Turning an unconverged T2′ solve into a rigorous bound

Example 1: the anion F₂P⁻ (SMILES F[P-]F), in 6-31G

The anion F₂P⁻ (SMILES F[P-]F, with its heavy atoms numbered from the left). Its nuclei are fixed at these points, in Å:
F1 0 −1.245 0.535
P 0 0 −0.642
F3 0 1.245 0.535
We keep 20 electrons in 24 localized RHF/6-31G orbitals, and freeze 14 core electrons. Filled in Hartree–Fock: 1 = sp(F1), 2 = p(F1), 3 = px(F1), 4 = σ(F1–P), 5 = s(P), 6 = px(P), 7 = σ(P–F3), 8 = sp(F3), 9 = p(F3), 10 = px(F3). Empty: 11 = σ*(F1–P–F3), 12 = py(P). Outer (empty, and beyond the valence shells): 13–16 = s, px, py, pz on F1; 17–20 = s, px, py, pz on P; 21–24 = s, px, py, pz on F3.

H is the Hamiltonian in these orbitals, defined by its integrals rounded to doubles, and E₀ is its lowest singlet energy, in this finite basis and not the continuum. Energies are in millihartree, measured from the Hartree–Fock energy, rounded to −539.53203 hartree. Hartree–Fock means the solution that our iterations reach, which need not be the lowest. Bounds are proved, rounding errors included, and other numbers are only computed. The bounds are rounded outwards, and the windows between them come from the printed numbers. A solve can stop short of its optimum, usually by under 0.1 millihartree, so two solves of the same program can differ slightly.

A lower bound L comes from a semidefinite program that writes H − L as a sum of squares, plus terms that vanish at this electron number and spin. The P, Q and G conditions supply the squares O†O in which O is a sum of terms a_p a_q (P), of terms a†_p a†_q (Q), or of terms a†_p a_q and a constant (G). The T2′ condition supplies (C + u)†(C + u) + (C + v)(C + v)†, whose three-body parts cancel. Here C is a sum of cubic terms a†_p a_q a_r, and u and v are sums of single annihilators. We use the doublet part of T2′, in which C has spin ½ and is a sum of terms E_pq a_r, where E_pq = a†_p↑ a_q↑ + a†_p↓ a_q↓. The dual program minimizes the energy over one- and two-electron density matrices that give the vanishing terms a zero mean and no allowed square a negative one. No real state need have these relaxed density matrices.

An upper bound comes from a trial state, for which we try two or more choices of orbitals and starting point, suggested by a rough solve with T2′, and keep the most promising. Apart from the bound, we compute the state's second-order perturbation correction, from a random sample of its terms if there are too many to sum.

A selected-CI trial state of about 1 million determinants in localized orbitals gives E₀ ≤ −303.7, and second-order perturbation theory would lower its energy by 2.0. P, Q and G give E₀ ≥ −366.8, so the window between the bounds is 63.1 wide.

An iterative solver never satisfies the identity exactly. Any coefficients prove some bound. Subtract the Q, G and T2′ squares and the vanishing terms from H, choosing the latter so that no one-electron part is left. What remains is a constant c plus a sum over pairs of electrons of one two-electron operator K, which in an exact certificate would be the Gram matrix of the P squares. Each pair contributes at least K's lowest eigenvalue λ for its spin. A singlet of N = 20 electrons has N(N + 2)/8 = 55 singlet pairs and 3N(N − 2)/8 = 135 triplet pairs. So E₀ ≥ c + 55 λ(singlet) + 135 λ(triplet). In the tables we round c and each λ down, and work out that bound from them.

We add T2′, and solve with an augmented Lagrangian method that works on the squares' coefficients directly. It penalizes the identity's squared error, its Lagrange multipliers are the density matrices, and each step is one quasi-Newton update. We stop after various numbers of steps. The energy of the density matrices is no bound, as they aren't yet feasible or optimal.
steps | energy of the density matrices | c | λ(singlet) | λ(triplet) | E₀ ≥
20 | −304.3 | −825.67 | −46.1 | −15.8 | −5494.2
45 | −302.1 | −361.92 | −8.49 | −4.49 | −1435.1
75 | −307.3 | −289.21 | −5.00 | −1.75 | −800.5
115 | −307.5 | −292.81 | −2.72 | −1.26 | −612.6
165 | −307.7 | −300.23 | −1.56 | −0.521 | −456.4
225 | −307.2 | −304.53 | −0.836 | −0.328 | −394.8
380 | −307.5 | −307.48 | −0.0568 | −0.0172 | −313.0

Look at step 165, where the eigenvalues cost about 55·1.56 + 135·0.521 = 156.1. That assumes that every pair sits in K's lowest eigenvector. Here are its three lowest for each spin, with their largest components on pairs of orbitals, and the number of pairs that the trial state has in each.
spin | eigenvalue | largest components | pairs in the trial state
singlet | −1.56 | 0.55 (9,3) − 0.43 (12,3) + 0.36 (7,3) | 0.60
singlet | −1.36 | 0.66 (10,3) − 0.23 (8,1) − 0.22 (7,4) | 0.76
singlet | −1.35 | 0.48 (9,3) + 0.46 (8,3) − 0.38 (12,10) | 0.66
triplet | −0.521 | 0.40 (12,8) + 0.26 (24,12) + 0.24 (23,12) | 0.18
triplet | −0.485 | 0.52 (11,4) + 0.25 (18,3) + 0.24 (11,1) | 0.21
triplet | −0.477 | 0.34 (12,9) − 0.30 (12,7) + 0.27 (23,12) | 0.25

One remedy bounds the remainder with P, Q and G in place of P alone. We hold that step's T2′ squares fixed, multiply their sum by a factor θ, and solve the cheaper program for the other squares. Taking θ below 1 leaves a share of H to absorb the error. For an exact certificate it would cost at most (1 − θ) times the gain of T2′ over P, Q and G.
θ | E₀ ≥ | window
1 | −324.4 | 20.7
0.98 | −308.7 | 5.0
0.97 | −309.1 | 5.4
0.9 | −312.6 | 8.9
0.8 | −318.2 | 14.5

Another remedy repairs the identity. From step 165 we stop optimizing the bound, and only minimize the identity's squared error over the coefficients of all the squares.
repair steps | c | λ(singlet) | λ(triplet) | E₀ ≥
2 | −306.68 | −0.836 | −0.259 | −387.7
5 | −308.87 | −0.298 | −0.0694 | −334.7
10 | −307.64 | −0.0482 | −0.0162 | −312.5
20 | −307.54 | −0.0019 | −0.0007 | −307.8
40 | −307.55 | −0.0001 | −0.0001 | −307.6

Such a direct repair can cost the bound more than it needs to. A gradual one first goes on optimizing with the density matrices held fixed, while it raises the penalty on the error in three stages of 40 steps. Here are both, from each stop. From the 30th repair step on we check the bound now and then, until the error is negligible or we reach 300 steps, and give the best.
steps | E₀ ≥, after a direct repair | after a gradual one
20 | −335.7 | −309.5
45 | −311.3 | −308.4
75 | −308.3 | −307.9
115 | −307.8 | −307.7
165 | −307.6 | −307.5
225 | −307.5 | −307.5
380 | −307.5 | −307.5
A converged solve gives E₀ ≥ −307.5, a window of 3.8.

Example 2: the metaphosphate ion with its O1–P, P–O3 and P–O4 bonds stretched to 1.90 Å, in 6-31G

The definitions and methods carry over from above, with every symbol now referring to this example.

The metaphosphate ion (O₃P⁻, SMILES O=P(=O)[O-], with its heavy atoms numbered from the left), with its O1–P, P–O3 and P–O4 bonds stretched from 1.48 to 1.90 Å. Its nuclei are fixed at these points, in Å:
O1 0 0 1.9
P 0 0 0
O3 −1.645 0 −0.95
O4 1.645 0 −0.95
We keep 24 electrons in 32 localized RHF/6-31G orbitals, and freeze 16 core electrons. Filled in Hartree–Fock: 1 = s(O1), 2 = px(O1), 3 = py(O1), 4 = σ(O1–P), 5 = σ(O1–P–O3), 6 = σ(O1–P–O4), 7 = s(O3), 8 = p(O3), 9 = py(O3), 10 = s(O4), 11 = p(O4), 12 = py(O4). Empty: 13 = σ*(O1–P), 14 = py(P), 15 = σ*(P–O3), 16 = σ*(P–O4). Outer (empty, and beyond the valence shells): 17–20 = s, px, py, pz on O1; 21–24 = s, px, py, pz on P; 25–28 = s, px, py, pz on O3; 29–32 = s, px, py, pz on O4.

Energies are in millihartree, measured from the Hartree–Fock energy, rounded to −564.99942 hartree.

A selected-CI trial state of about 1 million determinants in localized orbitals gives E₀ ≤ −521.3, and second-order perturbation theory would lower its energy by 30.8. P, Q and G give E₀ ≥ −712.7, so the window between the bounds is 191.4 wide.

A singlet of N = 24 electrons has N(N + 2)/8 = 78 singlet pairs and 3N(N − 2)/8 = 198 triplet pairs. So E₀ ≥ c + 78 λ(singlet) + 198 λ(triplet).

We add T2′, and solve with an augmented Lagrangian method that works on the squares' coefficients directly. We stop after various numbers of steps.
steps | energy of the density matrices | c | λ(singlet) | λ(triplet) | E₀ ≥
20 | −527.3 | −1625.10 | −60.8 | −27.5 | −11812.5
45 | −547.1 | −1027.16 | −24.8 | −9.32 | −4807.0
75 | −557.0 | −668.61 | −7.24 | −2.97 | −1821.4
115 | −576.0 | −580.65 | −2.25 | −1.07 | −968.1
165 | −570.2 | −566.91 | −2.19 | −0.671 | −870.6
225 | −568.4 | −555.40 | −2.32 | −0.699 | −874.8
380 | −569.5 | −569.66 | −0.665 | −0.117 | −644.7
620 | −569.7 | −567.98 | −0.794 | −0.122 | −654.1
860 | −569.8 | −569.35 | −0.233 | −0.0294 | −593.4

Look at step 165, where the eigenvalues cost about 78·2.19 + 198·0.671 = 303.7.
spin | eigenvalue | largest components | pairs in the trial state
singlet | −2.19 | 0.35 (24,22) + 0.28 (32,22) − 0.28 (25,21) | 0.000
singlet | −2.16 | 0.36 (29,21) − 0.29 (30,26) − 0.25 (28,24) | 0.001
singlet | −1.95 | 0.29 (21,17) + 0.28 (30,22) − 0.24 (31,23) | 0.001
triplet | −0.671 | 0.42 (15,9) − 0.38 (15,3) − 0.36 (15,12) | 0.50
triplet | −0.642 | 0.46 (16,3) + 0.43 (13,12) − 0.28 (16,12) | 0.37
triplet | −0.628 | 0.57 (24,21) + 0.39 (32,21) + 0.32 (28,21) | 0.027

One remedy bounds the remainder with P, Q and G in place of P alone.
θ | E₀ ≥ | window
1 | −608.6 | 87.3
0.995 | −581.8 | 60.5
0.99 | −578.9 | 57.6
0.98 | −577.0 | 55.7
0.95 | −577.3 | 56.0

Another remedy repairs the identity. From step 165 we stop optimizing the bound, and only minimize the identity's squared error over the coefficients of all the squares.
repair steps | c | λ(singlet) | λ(triplet) | E₀ ≥
2 | −570.90 | −1.31 | −0.436 | −759.5
5 | −572.70 | −0.347 | −0.229 | −645.2
10 | −573.58 | −0.133 | −0.0849 | −600.8
20 | −571.53 | −0.0364 | −0.0202 | −578.4
40 | −571.11 | −0.0011 | −0.0005 | −571.3
80 | −571.10 | −0.0001 | −0.0001 | −571.2

steps | E₀ ≥, after a direct repair | after a gradual one
20 | −889.9 | −579.9
45 | −689.7 | −575.3
75 | −595.8 | −572.8
115 | −572.5 | −571.6
165 | −571.1 | −570.8
225 | −570.9 | −570.2
380 | −569.8 | −569.8
620 | −569.6 | −569.6
860 | −569.6 | −569.6
A converged solve gives E₀ ≥ −569.6, a window of 48.3.

Example 3: nitrogen trifluoride with the three bonds at N each 40° out of plane, in 6-31G

The definitions and methods carry over from above, with every symbol now referring to this example.

Nitrogen trifluoride (F₃N, SMILES FN(F)F, with its heavy atoms numbered from the left), with the three bonds at N each 40° out of plane. Its nuclei are fixed at these points, in Å:
F1 −0.52 0.18 −0.902
N 0 −0.694 0
F3 −0.52 0.18 0.902
F4 1.041 0.18 0
We keep 26 electrons in 32 localized RHF/6-31G orbitals, and freeze 8 core electrons. Filled in Hartree–Fock: 1 = s(F1), 2 = p(F1), 3 = p′(F1), 4 = σ(F1–N), 5 = sp(N), 6 = σ(N–F3), 7 = σ(N–F4), 8 = s(F3), 9 = p(F3), 10 = p′(F3), 11 = s(F4), 12 = p(F4), 13 = pz(F4). Empty: 14 = σ*(F1–N), 15 = σ*(N–F3), 16 = σ*(N–F4). Outer (empty, and beyond the valence shells): 17–20 = s, px, py, pz on F1; 21–24 = s, px, py, pz on N; 25–28 = s, px, py, pz on F3; 29–32 = s, px, py, pz on F4.

Energies are in millihartree, measured from the Hartree–Fock energy, rounded to −352.28755 hartree.

A selected-CI trial state of about 2 million determinants in localized orbitals gives E₀ ≤ −495.6, and second-order perturbation theory would lower its energy by 9.2. P, Q and G give E₀ ≥ −623.2, so the window between the bounds is 127.6 wide.

A singlet of N = 26 electrons has N(N + 2)/8 = 91 singlet pairs and 3N(N − 2)/8 = 234 triplet pairs. So E₀ ≥ c + 91 λ(singlet) + 234 λ(triplet).

We add T2′, and solve with an augmented Lagrangian method that works on the squares' coefficients directly. We stop after various numbers of steps.
steps | energy of the density matrices | c | λ(singlet) | λ(triplet) | E₀ ≥
20 | −501.6 | −1408.44 | −49.0 | −21.4 | −10875.1
45 | −504.6 | −644.16 | −14.2 | −3.62 | −2783.5
75 | −508.3 | −547.53 | −5.34 | −1.86 | −1468.8
115 | −511.8 | −491.80 | −2.52 | −1.24 | −1011.3
165 | −509.9 | −504.35 | −2.25 | −0.637 | −858.2
225 | −509.7 | −499.36 | −1.07 | −0.569 | −729.9
380 | −509.8 | −509.57 | −0.520 | −0.0224 | −562.2

Look at step 75, where the eigenvalues cost about 91·5.34 + 234·1.86 = 921.2.
spin | eigenvalue | largest components | pairs in the trial state
singlet | −5.34 | 0.90 (5,5) − 0.17 (6,5) − 0.16 (7,5) | 0.90
singlet | −3.61 | 0.50 (16,16) + 0.39 (16,5) − 0.33 (15,15) | 0.070
singlet | −3.26 | 0.45 (16,5) + 0.44 (15,15) + 0.31 (14,5) | 0.081
triplet | −1.86 | 0.69 (16,12) + 0.36 (15,9) + 0.22 (12,7) | 0.46
triplet | −1.78 | 0.67 (15,9) − 0.37 (16,12) + 0.31 (9,6) | 0.61
triplet | −1.67 | 0.77 (16,13) + 0.30 (32,16) − 0.19 (15,14) | 0.30

One remedy bounds the remainder with P, Q and G in place of P alone.
θ | E₀ ≥ | window
1 | −610.3 | 114.7
0.99 | −538.1 | 42.5
0.97 | −523.2 | 27.6
0.9 | −522.8 | 27.2
0.8 | −532.3 | 36.7

Another remedy repairs the identity. From step 75 we stop optimizing the bound, and only minimize the identity's squared error over the coefficients of all the squares.
repair steps | c | λ(singlet) | λ(triplet) | E₀ ≥
2 | −533.78 | −2.26 | −0.959 | −963.9
5 | −523.72 | −1.87 | −0.273 | −757.8
10 | −510.42 | −0.596 | −0.220 | −616.2
20 | −511.37 | −0.0250 | −0.0064 | −515.2
40 | −511.31 | −0.0001 | −0.0001 | −511.4
80 | −511.31 | −0.0001 | −0.0001 | −511.4

steps | E₀ ≥, after a direct repair | after a gradual one
20 | −578.5 | −516.3
45 | −515.9 | −511.4
75 | −511.4 | −510.5
115 | −510.3 | −510.1
165 | −509.9 | −509.8
225 | −509.7 | −509.7
380 | −509.7 | −509.7
A converged solve gives E₀ ≥ −509.7, a window of 14.1.

Example 4: nitrosyl fluoride with its O–N bond stretched to 2.00 Å, in 6-31G

The definitions and methods carry over from above, with every symbol now referring to this example.

Nitrosyl fluoride (FNO, SMILES O=NF), with its O–N bond stretched from 1.14 to 2.00 Å. Its nuclei are fixed at these points, in Å:
O −0.661 −1.481 0
N 0.698 −0.014 0
F 0.045 1.327 0
We keep 18 electrons in 24 localized RHF/6-31G orbitals, and freeze 6 core electrons. Filled in Hartree–Fock: 1 = s(O), 2 = p(O), 3 = pz(O), 4 = s(N), 5 = p(N), 6 = σ(N–F), 7 = s(F), 8 = p(F), 9 = pz(F). Empty: 10 = p′(O), 11 = pz(N), 12 = σ*(N–F). Outer (empty, and beyond the valence shells): 13–16 = s, px, py, pz on O; 17–20 = s, px, py, pz on N; 21–24 = s, px, py, pz on F.

Energies are in millihartree, measured from the Hartree–Fock energy, rounded to −228.29418 hartree.

A selected-CI trial state of about 2 million determinants in localized orbitals gives E₀ ≤ −495.1, and second-order perturbation theory would lower its energy by 2.9. P, Q and G give E₀ ≥ −604.0, so the window between the bounds is 108.9 wide.

A singlet of N = 18 electrons has N(N + 2)/8 = 45 singlet pairs and 3N(N − 2)/8 = 108 triplet pairs. So E₀ ≥ c + 45 λ(singlet) + 108 λ(triplet).

We add T2′, and solve with an augmented Lagrangian method that works on the squares' coefficients directly. We stop after various numbers of steps.
steps | energy of the density matrices | c | λ(singlet) | λ(triplet) | E₀ ≥
20 | −344.9 | −1267.84 | −83.0 | −31.5 | −8404.9
45 | −383.1 | −772.90 | −35.8 | −14.6 | −3960.7
75 | −438.4 | −563.34 | −28.9 | −7.66 | −2691.2
115 | −507.7 | −531.89 | −21.1 | −6.90 | −2226.6
165 | −496.2 | −509.00 | −3.51 | −1.39 | −817.1
225 | −504.3 | −507.58 | −1.98 | −0.693 | −671.6
380 | −499.9 | −505.98 | −2.46 | −0.702 | −692.5
620 | −504.5 | −510.81 | −2.26 | −0.616 | −679.1
860 | −507.3 | −506.40 | −1.11 | −0.519 | −612.5

Look at step 165, where the eigenvalues cost about 45·3.51 + 108·1.39 = 308.1.
spin | eigenvalue | largest components | pairs in the trial state
singlet | −3.51 | 0.91 (3,3) + 0.23 (1,1) + 0.14 (2,2) | 0.20
singlet | −2.96 | 0.99 (3,2) − 0.06 (16,2) + 0.05 (12,3) | 0.53
singlet | −1.72 | 0.93 (11,4) − 0.21 (9,4) − 0.10 (24,4) | 0.46
triplet | −1.39 | 0.70 (16,1) + 0.66 (13,3) − 0.12 (10,3) | 0.018
triplet | −0.722 | 0.38 (12,1) − 0.28 (12,4) + 0.28 (12,6) | 0.78
triplet | −0.709 | 0.53 (8,3) − 0.46 (10,3) + 0.32 (11,8) | 0.63

One remedy bounds the remainder with P, Q and G in place of P alone.
θ | E₀ ≥ | window
1 | −525.4 | 30.3
0.995 | −515.5 | 20.4
0.98 | −515.5 | 20.4
0.95 | −517.0 | 21.9
0.9 | −520.3 | 25.2

Another remedy repairs the identity. From step 165 we stop optimizing the bound, and only minimize the identity's squared error over the coefficients of all the squares.
repair steps | c | λ(singlet) | λ(triplet) | E₀ ≥
2 | −502.46 | −1.71 | −1.01 | −688.5
5 | −505.89 | −1.56 | −0.645 | −645.8
10 | −509.10 | −1.36 | −0.667 | −642.4
20 | −513.41 | −0.404 | −0.212 | −554.5
40 | −514.47 | −0.0423 | −0.0140 | −517.9
80 | −514.38 | −0.0005 | −0.0003 | −514.5
160 | −514.38 | −0.0001 | −0.0001 | −514.4

steps | E₀ ≥, after a direct repair | after a gradual one
20 | −873.1 | −546.6
45 | −726.7 | −534.2
75 | −631.7 | −525.3
115 | −541.9 | −515.7
165 | −514.4 | −512.5
225 | −512.1 | −511.4
380 | −509.9 | −510.3
620 | −510.2 | −509.1
860 | −509.1 | −508.9
A converged solve gives E₀ ≥ −507.9, a window of 12.8.

Example 5: the molecule FH₃OSi (SMILES FO[SiH3]), in 6-31G

The definitions and methods carry over from above, with every symbol now referring to this example.

The molecule FH₃OSi (SMILES FO[SiH3]). Its nuclei are fixed at these points, in Å:
F −0.268 −1.631 0
O 0.551 −0.487 0
Si −0.102 1.03 0
H4 1.238 1.6 0
H5 −0.901 1.275 −1.197
H6 −0.901 1.275 1.197
We keep 20 electrons in 30 localized RHF/6-31G orbitals, and freeze 14 core electrons. Filled in Hartree–Fock: 1 = s(F), 2 = p(F), 3 = pz(F), 4 = σ(F–O), 5 = sp(O), 6 = pz(O), 7 = σ(O–Si), 8 = σ(Si–H4), 9 = σ(Si–H5), 10 = σ(Si–H6). Empty: 11 = σ*(F–O), 12 = σ*(O–Si), 13 = σ*(Si–H4), 14 = σ*(Si–H5), 15 = σ*(Si–H6). Outer (empty, and beyond the valence shells): 16–19 = s, px, py, pz on F; 20–23 = s, px, py, pz on O; 24–27 = s, px, py, pz on Si; 28 = s on H4; 29 = s on H5; 30 = s on H6.

Energies are in millihartree, measured from the Hartree–Fock energy, rounded to −464.72367 hartree.

A selected-CI trial state of about 1 million determinants in localized orbitals gives E₀ ≤ −329.0, and second-order perturbation theory would lower its energy by 3.8. P, Q and G give E₀ ≥ −414.7, so the window between the bounds is 85.7 wide.

A singlet of N = 20 electrons has N(N + 2)/8 = 55 singlet pairs and 3N(N − 2)/8 = 135 triplet pairs. So E₀ ≥ c + 55 λ(singlet) + 135 λ(triplet).

We add T2′, and solve with an augmented Lagrangian method that works on the squares' coefficients directly. We stop after various numbers of steps.
steps | energy of the density matrices | c | λ(singlet) | λ(triplet) | E₀ ≥
20 | −347.1 | −892.42 | −59.7 | −17.6 | −6552.0
45 | −338.2 | −434.27 | −18.3 | −3.73 | −1944.4
75 | −339.6 | −360.05 | −5.94 | −2.46 | −1018.9
115 | −338.9 | −307.52 | −3.36 | −1.57 | −704.3
165 | −335.4 | −339.32 | −2.48 | −0.932 | −601.6
225 | −335.2 | −336.92 | −1.75 | −0.860 | −549.3
380 | −335.6 | −335.18 | −0.295 | −0.0396 | −356.8

Look at step 75, where the eigenvalues cost about 55·5.94 + 135·2.46 = 658.8.
spin | eigenvalue | largest components | pairs in the trial state
singlet | −5.94 | 0.91 (2,2) + 0.26 (4,4) − 0.19 (4,1) | 0.97
singlet | −5.30 | 0.30 (28,12) + 0.28 (24,13) + 0.26 (25,12) | 0.051
singlet | −5.23 | 0.62 (4,4) − 0.37 (2,2) − 0.33 (11,11) | 0.81
triplet | −2.46 | 0.69 (27,2) − 0.56 (29,2) + 0.29 (30,2) | 0.013
triplet | −1.89 | 0.48 (30,2) + 0.43 (25,3) + 0.43 (29,2) | 0.057
triplet | −1.69 | 0.65 (10,3) + 0.38 (8,3) − 0.27 (24,3) | 1.96

One remedy bounds the remainder with P, Q and G in place of P alone.
θ | E₀ ≥ | window
1 | −392.8 | 63.8
0.995 | −365.6 | 36.6
0.99 | −353.7 | 24.7
0.98 | −344.3 | 15.3
0.8 | −350.9 | 21.9

Another remedy repairs the identity. From step 75 we stop optimizing the bound, and only minimize the identity's squared error over the coefficients of all the squares.
repair steps | c | λ(singlet) | λ(triplet) | E₀ ≥
2 | −341.74 | −4.27 | −0.994 | −710.8
5 | −342.67 | −1.96 | −0.421 | −507.4
10 | −335.51 | −0.278 | −0.208 | −378.9
20 | −336.97 | −0.0105 | −0.0030 | −338.0
40 | −336.95 | −0.0001 | −0.0001 | −337.0

steps | E₀ ≥, after a direct repair | after a gradual one
20 | −384.9 | −340.1
45 | −340.8 | −337.1
75 | −337.0 | −336.5
115 | −336.2 | −336.1
165 | −336.0 | −335.9
225 | −335.9 | −335.8
380 | −335.8 | −335.8
A converged solve gives E₀ ≥ −335.8, a window of 6.8.

Example 6: NF at 1.50 Å (singlet), in cc-pVDZ

The definitions and methods carry over from above, with every symbol now referring to this example.

NF, with its nuclei 1.50 Å apart along z. We keep 12 electrons in 26 localized RHF/cc-pVDZ orbitals, and freeze 4 core electrons. Filled in Hartree–Fock: 1 = s(N), 2 = px(N), 3 = σ(N–F), 4 = s(F), 5 = px(F), 6 = py(F). Empty: 7 = py(N), 8 = σ*(N–F). Outer (empty, and beyond the valence shells): 9–17 = s, px, py, pz, dxy, dyz, dz², dxz, dx²−y² on N; 18–26 = s, px, py, pz, dxy, dyz, dz², dxz, dx²−y² on F.

Energies are in millihartree, measured from the Hartree–Fock energy, rounded to −153.65454 hartree.

A selected-CI trial state of about 1 million determinants in localized orbitals gives E₀ ≤ −374.8, and second-order perturbation theory would lower its energy by 1.1. P, Q and G give E₀ ≥ −489.5, so the window between the bounds is 114.7 wide.

A singlet of N = 12 electrons has N(N + 2)/8 = 21 singlet pairs and 3N(N − 2)/8 = 45 triplet pairs. So E₀ ≥ c + 21 λ(singlet) + 45 λ(triplet).

We add T2′, and solve with an augmented Lagrangian method that works on the squares' coefficients directly. We stop after various numbers of steps.
steps | energy of the density matrices | c | λ(singlet) | λ(triplet) | E₀ ≥
20 | −361.0 | −1010.07 | −75.4 | −27.1 | −3813.0
45 | −369.3 | −528.41 | −30.2 | −8.13 | −1528.5
75 | −370.5 | −413.83 | −11.4 | −3.03 | −789.6
115 | −375.7 | −388.86 | −5.58 | −1.76 | −585.3
165 | −373.9 | −388.99 | −3.66 | −1.13 | −516.7
225 | −381.3 | −386.89 | −2.76 | −0.797 | −480.8
380 | −387.1 | −381.92 | −0.519 | −0.248 | −404.0
620 | −383.2 | −384.64 | −1.59 | −0.294 | −431.3
860 | −382.9 | −382.79 | −0.158 | −0.0225 | −387.2

Look at step 45, where the eigenvalues cost about 21·30.2 + 45·8.13 = 1000.0.
spin | eigenvalue | largest components | pairs in the trial state
singlet | −30.2 | 0.87 (7,7) − 0.25 (2,2) + 0.19 (17,1) | 0.68
singlet | −18.1 | 0.56 (1,1) + 0.44 (2,2) + 0.39 (7,6) | 0.57
singlet | −17.1 | 0.75 (8,7) + 0.36 (7,1) + 0.31 (17,7) | 0.096
triplet | −8.13 | 0.91 (8,7) − 0.21 (18,7) + 0.19 (7,3) | 0.17
triplet | −5.62 | 0.57 (15,7) − 0.50 (17,7) − 0.47 (7,1) | 0.41
triplet | −5.03 | 0.87 (16,7) + 0.29 (19,7) − 0.25 (13,8) | 0.011

One remedy bounds the remainder with P, Q and G in place of P alone.
θ | E₀ ≥ | window
1 | −585.0 | 210.2
0.995 | −564.7 | 189.9
0.98 | −530.5 | 155.7
0.95 | −497.5 | 122.7
0.9 | −469.2 | 94.4

Another remedy repairs the identity. From step 45 we stop optimizing the bound, and only minimize the identity's squared error over the coefficients of all the squares.
repair steps | c | λ(singlet) | λ(triplet) | E₀ ≥
2 | −471.29 | −23.5 | −6.66 | −1264.5
5 | −452.82 | −22.4 | −4.25 | −1114.5
10 | −428.24 | −14.6 | −2.73 | −857.7
20 | −453.20 | −3.54 | −0.589 | −554.1
40 | −457.69 | −0.0549 | −0.0245 | −460.0
80 | −457.83 | −0.0002 | −0.0001 | −457.9

steps | E₀ ≥, after a direct repair | after a gradual one
20 | −555.7 | −397.9
45 | −457.9 | −392.6
75 | −424.3 | −389.2
115 | −403.7 | −386.9
165 | −393.7 | −385.1
225 | −388.8 | −384.2
380 | −383.4 | −383.1
620 | −382.9 | −382.8
860 | −382.8 | −382.8
A converged solve gives E₀ ≥ −382.8, a window of 8.0.